Weighted cluster bounds for the Hubbard model on the rectangular lattice at n = 1/3

Spin-½ electrons move on an infinite two-dimensional lattice. The bond vectors, in the lattice basis, are of two types:
  α (chains): (1,0), with t = 1
  β (between chains): (0,1), with t = 0.8
Each site has four bonds.

  H = −Σ_bonds t T_ij + Σ_sites U d_i,

with T_ij = Σ_σ (c†_iσ c_jσ + h.c.), n_i = n_i↑ + n_i↓ and d_i = n_i↑ n_i↓. Here U = 3. There are n = 1/3 electrons per site, and e is the ground-state energy per site. How well do clusters of 2 to 8 sites, and stars, bound e from below?

Bounds are rounded outwards (lower ones down, upper ones up), and levels are rounded down unless marked “about”; a tiny safety margin can shift even round values. Unless stated otherwise, gaps and percentages come from the printed numbers.

Single bonds. Sharing each site's terms equally among its bonds writes H − μ Σ n_i, with μ = −3.2, as a sum of two-site operators h.
  α, 1 per cell: h = −T_12 + 0.75(d_1 + d_2) + 0.8(n_1 + n_2). Its covalent and even ionic singlets form [[1.6, −2], [−2, 2.35]]. With N = 0 to 4 electrons the lowest levels are 0, −0.2, 1.975 − 0.125√265 ≥ −0.0599, 2.15 and 4.7.
  β, 1 per cell: h = −0.8 T_12 + 0.75(d_1 + d_2) + 0.8(n_1 + n_2). Its covalent and even ionic singlets form [[1.6, −1.6], [−1.6, 2.35]]. The levels are 0, 0, 0.3316, 2.35 and 4.7.
A cell has ⟨Σ n_i⟩ = 1/3, so e ≥ −0.2 + 0 − 3.2 × 1/3 ≥ −1.2667.

Stars. Give each site its own terms, with μ = −1.2, and half of each of its bonds. Its neighbours then enter through a single orbital 2, with hopping ½√(Σt²).
  Σt² = 2 × 1² + 2 × 0.8², so h = −√0.82 T_12 + 3 d_1 + 1.2 n_1, with lowest levels 0, 0.6 − 0.1√118 ≥ −0.4863, −0.8944, 3.3 − 0.1√523 ≥ 1.0130 and 5.4 for N = 0 to 4.
So e ≥ −0.8944 − 1.2 × 1/3 = −1.2944.

Upper bounds come from trial states. Uncorrelated sites, filled at random so as to minimize just the on-site terms, have energy 0. A Hartree–Fock state with no appreciable local spins and about equal densities on all sites gives e ≤ −0.8309. Separate strips holding 7/8 of the bonds, in matrix-product states of bond dimension 50, give e ≤ −0.7910. A gap is the distance from a lower bound to −0.8309, relative to the energy 0.8309 gained over the uncorrelated sites.

Anderson's clusters. Averaging a ground state over the lattice's symmetries keeps its energy and gives equivalent terms equal means. So if a cluster operator h has the same total coefficient, for each type of term, as one cell of H − μ Σ n_i, then e − (1/3)μ = ⟨h⟩, which is at least the lowest level λ of h over all sectors of particle number and Sᶻ. Each bound has its own best μ, and a cluster's means refer to a mixture of the lowest states of h with the right density. The table gives the lower bound on e when each total is shared equally, and when the shares are optimized. Sites are named by position, so 10 is the site at (1,0).
row | sites | shape | bonds | largest sector | equal weights | optimized | gap | seconds
(a) | 00 01 10 | path | 1α 1β | 9 | −1.2807 | −1.2001 | 44% | <0.1
(b) | 00 01 10 11 | 4-ring | 2α 2β | 36 | −1.1514 | −1.1514 | 39% | <0.1
(c) | 01 10 11 21 | star | 2α 1β | 36 | −1.3494 | −1.1523 | 39% | <0.1
(d) | 00 01 10 11 20 | 4-ring, one dangling site | 3α 2β | 100 | −1.2178 | −1.1399 | 37% | 0.1
(e) | 01 10 11 12 21 | star | 2α 2β | 100 | −1.4032 | −1.1387 | 37% | 0.1
(f) | 00 01 10 11 20 21 | two 4-rings | 4α 3β | 400 | −1.1704 | −1.1381 | 37% | 0.2
(g) | 01 02 10 11 12 21 | 4-ring, two dangling sites | 3α 3β | 400 | −1.2875 | −1.1371 | 37% | 0.7
(h) | 00 01 10 11 20 21 30 | two 4-rings, one dangling site | 5α 3β | 1225 | −1.1500 | −1.0913 | 31% | 1
(i) | 00 01 02 10 11 12 21 | two 4-rings, one dangling site | 4α 4β | 1225 | −1.1398 | −1.0678 | 29% | 1
(j) | 00 01 10 11 20 21 30 31 | three 4-rings | 6α 4β | 4900 | −1.0805 | −1.0636 | 28% | 3
(k) | 01 10 11 12 20 21 22 31 | two 4-rings, two dangling sites | 5α 4β | 4900 | −1.1095 | −1.0102 | 22% | 4
With equal weights (c), (d), (e), (f) and (g) each lose to some smaller cluster. Optimized, (i) with 7 sites beats every equal-weight row. At equal size, optimized (e) beats (d), (g) beats (f) and (k) beats (j) despite having fewer bonds.

Number the sites as listed, from 1. Row (a) has bonds α 13, β 12. Its optimized weights, at μ = −3.33, round to
  h = −T_13 − 0.8 T_12 + d_1 + d_2 + d_3 + 1.71 n_1 + 0.71 n_2 + 0.91 n_3.
With 0, 1, 2, … electrons the lowest levels are about 0.00, −0.090, 0.08, 1.21, 2.84, 6.03, 9.66. The proved minimum gives e ≥ −0.0901 − 3.33 × 1/3 = −1.2001.

Row (f) has bonds α 13 24 35 46, β 12 34 56. Its optimized weights, at μ = −3.18, round to
  h = −(T_13 + T_24 + T_35 + T_46)/4 − 0.2(T_12 + T_56)/2 − 0.6 T_34 + 1.05(d_1 + d_2 + d_5 + d_6)/4 + 1.95(d_3 + d_4)/2 + 1.25(n_1 + n_2 + n_5 + n_6)/4 + 1.93(n_3 + n_4)/2.
The levels are about 0.00, −0.073, −0.078, 0.17, 0.46, 0.90, 1.37, 1.97, 2.62, 3.49, 4.51, 6.76, 9.36. The proved minimum gives e ≥ −0.0781 − 3.18 × 1/3 = −1.1381.

Row (g) has bonds α 14 25 46, β 12 34 45. Its optimized weights, at μ = −3.145, round to
  h = −0.513 T_14 − 0.007 T_25 − 0.48 T_46 − 0.027 T_12 − 0.382 T_34 − 0.391 T_45 + 0.421 d_1 − 0.066 d_2 + 0.305 d_3 + 1.654 d_4 + 0.32 d_5 + 0.366 d_6 + 0.473 n_1 + 0.035 n_2 + 0.332 n_3 + 1.538 n_4 + 0.346 n_5 + 0.421 n_6.
The levels are about 0.00, −0.089, −0.089, −0.089, −0.073, 0.31, 0.76, 1.31, 1.95, 2.66, 3.48, 5.81, 9.29. The proved minimum gives e ≥ −0.0895 − 3.145 × 1/3 ≥ −1.1379. A separate certificate, not shown, has less rounded coefficients, and its own minimum over all particle numbers gives −1.1371.

Row (k) has bonds α 13 25 36 47 68, β 23 34 56 67. In its certificate, at μ = −1.56, h is the sum over rows of the coefficient times the average of the operators.
operators | equal share | mean at equal shares (uncertified) | optimized coefficient, rounded
T_ij on α bonds, total −1:
  T_13, T_68 | 2/5 | 0.42 | −0.44
  T_25, T_47 | 2/5 | 0.73 | −0.2
  T_36 | 1/5 | 0.98 | −0.36
d_i, total 3:
  d_1, d_8 | 1/4 | 0.0009 | 0.2
  d_2, d_4, d_5, d_7 | 1/2 | 0.01 | 0.94
  d_3, d_6 | 1/4 | 0.04 | 1.86
n_i, total 1.56:
  n_1, n_8 | 1/4 | 0.09 | 0.14
  n_2, n_4, n_5, n_7 | 1/2 | 0.37 | 0.3
  n_3, n_6 | 1/4 | 0.50 | 1.12
The terms that leave no choice add −0.8(T_23 + T_34 + T_56 + T_67)/4.
The levels are about 0.00, −0.27, −0.490, −0.492, −0.490, −0.460, −0.40, −0.30, −0.18, 0.07, 0.34, 0.70, 1.09, 1.74, 2.56, 4.19, 6.12. The proved minimum gives e ≥ −0.4921 − 1.56 × 1/3 = −1.0121. A separate certificate with less rounded coefficients gives −1.0102. Equal weights let ⟨T_36⟩ exceed ⟨T_13⟩ by 0.56, and the optimum brings both to about 0.57.

Reweighting (k) gains 0.0993, or 36% of its gap at equal weights. By the unrounded bounds of separate runs, reweighting only n_i gives 84% of that gain, only d_i gives 33% and only T_ij gives 19%. Reweighting all but n_i gives 46%, all but d_i gives 93% and all but T_ij gives 89%.

The gap 0.1793 of (k) splits among the terms of H by the difference of their uncertified means:
term | coefficient per site | mean in the bound | in the best trial state | part of the gap
T_ij on α bonds | −1 | 0.5729 | 0.5259 | 0.047
T_ij on β bonds | −0.8 | 0.5995 | 0.4855 | 0.091
d_i | 3 | 0.0141 | 0.0278 | 0.041

Result: −1.0102 ≤ e ≤ −0.8309, a gap of 22%. The lower bound comes from the separate certificate for row (k).